Proving the ground-state spin of a seven-site cluster with 14 bonds as the repulsion varies

The seven sites have one orbital each, and the 14 bonds are 1–2–…–7, 1–4, 1–6, 1–7, 2–5, 2–6, 2–7, 3–7 and 4–6. The Hamiltonian is H = −t Σ hᵢⱼ + Σ εᵢnᵢ + U Σ nᵢ↑nᵢ↓, where hᵢⱼ = Σσ (c†ᵢσ cⱼσ + h.c.) hops along a bond. Here t = 1, so energies are in units of t. The site energy εᵢ is 3 on site 6, and 0 elsewhere.

E(S) is the finite model's lowest energy with four electrons and total spin S. Which spin is lowest at each point of 6 ≤ U ≤ 16?

Lower bounds are rounded down, intervals where the spin is proved are rounded inwards, and those that contain a crossing outwards. Percentages come from the printed intervals.

The one-electron levels are −3.710, −0.743, −0.123, 0, 1.232, 2.456 and 3.888, so four free electrons close a shell below a gap of 0.620. Values on a grid prove nothing in between, but each E is a minimum of functions linear in U, and so is concave. It therefore lies above the chord through any two lower bounds, between their points, and below the straight line ⟨H(U)⟩ of any one trial state, whose slope is that state's number of doubly occupied sites. The lower bounds below come from verified Cholesky factorizations (the numbers of multiplets are 196 for S = 0 and 210 for S = 1; 0.3 s in all), and the lines from the lowest state at each point, rounded upwards.

U | E(0) ≥ | line above E(0) | E(1) ≥ | line above E(1) | other spins ≥
6 | −6.8283 | −7.7867 + 0.1598U | −6.7659 | −7.603 + 0.1396U | −4.5765
8 | −6.5572 | −7.4779 + 0.1151U | −6.5277 | −7.3386 + 0.1014U | −4.5765
10 | −6.3572 | −7.2251 + 0.0868U | −6.3518 | −7.1133 + 0.0762U | −4.5765
11 | −6.2758 | −7.1156 + 0.0764U | −6.2805 | −7.0149 + 0.0668U | −4.5765
12 | −6.2039 | −7.0157 + 0.0677U | −6.2177 | −6.9249 + 0.059U | −4.5765
16 | −5.9851 | −6.6922 + 0.0442U | −6.0283 | −6.6356 + 0.038U | −4.5765

The lines above E(1) from U = 12 and 16 meet at U ≈ 13.7762, at a height of −6.1121. The nearest rival chord, under E(0), is at −6.1067 there and clears both ends too, so S = 1 on that whole interval. Between U = 10 and 11, the chord under E(1) minus the line −7.2251 + 0.0868U above E(0) goes from 0.0053 to −0.0102, which gives S = 0 from 10 up to 10.34. Between U = 11 and 10, the chord under E(0) minus the line −7.0149 + 0.0668U above E(1) goes from 0.0043 to −0.0103, which gives S = 1 from 11 down to 10.71. The points were chosen one at a time, each near the middle of a long stretch that was still open. Using every interval's chords and the lines from its two ends, they decide this much:

point added | proved | share of the range left open
6 and 16 | S = 0 on (6, 6.72); S = 1 on (15.09, 16) | 84%
12 | S = 0 on (6, 6.9); S = 1 on (11.72, 16) | 48%
10 | S = 0 on (6, 7.1) and (9.69, 10.26); S = 1 on (11.27, 16) | 36%
8 | S = 0 on (6, 10.26); S = 1 on (11.27, 16) | 10%
11 | S = 0 on (6, 10.34); S = 1 on (10.71, 16) | 3.7%

The singlet and the triplet cross somewhere in 10.34 ≤ U ≤ 10.71. At U = 11 their lines' slopes are 0.0764 and 0.0668, so raising U favours the triplet.